A correlation in the Ising ferromagnet on the edge-decorated diamond lattice

The infinite edge-decorated diamond lattice has sites A to F in each cell (x,y,z). The bonds are A–B, A–F(0,0,−1), B–C, B–D, B–E(−1,0,0), C–F(0,−1,0), D–F, E–F and their translates, where a bare letter means cell 0. Each site has a spin + or −, and δᵢⱼ is 1 for equal spins and 0 otherwise. The Boltzmann weight has a factor (3/2)^δᵢⱼ for each bond. Up to a shift of the energy's zero, that is H = −ΣJσᵢσⱼ with βJ = 0.203. Bound ⟨δᵢⱼ⟩ on sites D and F, averaged over the lattice's symmetries, in any periodic Gibbs state.

Bounds are rounded outwards (lower ones down, upper ones up), and the gaps between them come from the printed numbers.

Averaging over lattice symmetries and reversing all spins keeps a state Gibbs. In a Gibbs state any finite set of free sites has Boltzmann probabilities given its boundary (the Dobrushin–Lanford–Ruelle equations), but the boundary's distribution is unknown. So any quantity's average lies between its least and greatest conditional mean, and terms that average to zero by symmetry may be added to it first. The tables give these conditional means, with one boundary state for each distinct row of means, and in each ⟨X⟩ is the wanted average.

Let site 0 = A be free, with the boundary 1 = B, 2 = F(0,0,−1). Take X = (δ₀₁ + δ₀₂)/2.
boundary | odds +:− | X
++ | 9:4 | 9/13
+− | 1:1 | 1/2
X is least at +−, so ⟨X⟩ ≥ 1/2. X is greatest at ++, so ⟨X⟩ ≤ 9/13.

Let sites 0 = A and 1 = B be free, with the boundary 2 = F(0,0,−1), 3 = C, 4 = D, 5 = E(−1,0,0). Take X = δ₀₁ and Y = (δ₁₃ + δ₁₄ + δ₁₅)/3. By symmetry ⟨X⟩ = ⟨Y⟩.
boundary | odds ++:+−:−+:−− | X | Y | X − (3/23)(X − Y) | X + (3/20)(X − Y)
++++ | 81:16:36:16 | 97/149 | 117/149 | 0.669 | 0.6309
+++− | 9:4:4:4 | 13/21 | 34/63 | 0.609 | 53/84
++−− | 9:9:4:9 | 18/31 | 49/93 | 409/713 | 0.589
+−−− | 36:81:16:81 | 117/214 | 81/107 | 0.574 | 0.515
X − (3/23)(X − Y) is least at ++−−, so ⟨X⟩ ≥ 409/713. X + (3/20)(X − Y) is greatest at +++−, so ⟨X⟩ ≤ 53/84.

Let sites 0 = A, 1 = B and 2 = C be free, with the boundary 3 = F(0,0,−1), 4 = D, 5 = E(−1,0,0), 6 = F(0,−1,0). Take X = (δ₀₁ + δ₁₂)/2, Y = (δ₀₆ + δ₂₃)/2 and V = (δ₃₄ + δ₃₅ + δ₄₆ + δ₅₆)/4. By symmetry ⟨Y⟩ = ⟨V⟩.
boundary | odds +++:++−:+−+:+−−:−++:−+−:−−+:−−− | X | Y | V | X + (1/21)(Y − V) | X + (1/13)(Y − V)
++++ | 81:36:16:16:36:16:16:16 | 149/233 | 149/233 | 1 | 0.622 | 0.6118
+++− | 81:81:16:36:36:36:16:36 | 31/52 | 21/52 | 1/2 | 323/546 | 0.589
++−+ | 81:36:36:36:36:16:36:36 | 189/313 | 189/313 | 1/2 | 0.609 | 383/626
+−−+ | 81:36:81:81:36:16:81:81 | 279/493 | 279/493 | 0 | 0.593 | 0.609
X + (1/21)(Y − V) is least at +++−, so ⟨X⟩ ≥ 323/546. X + (1/13)(Y − V) is greatest at ++−+, so ⟨X⟩ ≤ 383/626.

Using every such identity gives a linear program for the boundary states' probabilities. Each row below adds one set of free sites, which replaces any that it contains. Gaps are relative to |⟨δᵢⱼ⟩ − 1/2|, the distance from random states, which is 0.100 at the last row's midpoint.
region added | unknowns | ⟨δᵢⱼ⟩ ≥ | ⟨δᵢⱼ⟩ ≤ | gap | time
each single site | 5 | 0.500 | 0.693 | 193% | 0.01 s
A, B | 4 | 0.573 | 0.631 | 58% | <0.01 s
A, B, C | 5 | 0.591 | 0.612 | 21% | <0.01 s
F(0,0,−1), A, B | 13 | 0.591 | 0.612 | 21% | 0.02 s
A, B, C, D | 12 | 0.596 | 0.612 | 16% | 0.02 s
E(−1,0,0), A, B, C, D | 11 | 0.596 | 0.612 | 16% | 0.02 s
E(−1,0,0), F(−1,0,0), A, B, C, D | 10 | 0.5984 | 0.6024 | 4.0% | 0.02 s
D(0,0,−1), F(0,0,−1), A(0,1,−1), B(0,1,−1), C(0,1,−1), D(0,1,−1), A | 24 | 0.5993 | 0.6008 | 1.5% | 0.06 s
D(0,0,−1), F(0,0,−1), E(−1,1,−1), A(0,1,−1), B(0,1,−1), C(0,1,−1), D(0,1,−1), A | 20 | 0.59957 | 0.60050 | 0.93% | 0.1 s
D(0,0,−1), E(0,0,−1), F(0,0,−1), E(−1,1,−1), A(0,1,−1), B(0,1,−1), C(0,1,−1), D(0,1,−1), A | 8 | 0.59957 | 0.60050 | 0.93% | 0.04 s

In row 10, the range is [0.5986, 0.6014] from one region and its own symmetries alone, the same with identities between single sites and [0.5995, 0.6005] with those between pairs. With the weight (3/2)^(δᵢⱼ) changed to w^(δᵢⱼ), row 10 gives [0.5333, 0.5334] at w = 8/7, [0.5555, 0.5556] at w = 5/4, [0.6622, 0.6735] at w = 2 and [0.7268, 0.7981] at w = 3.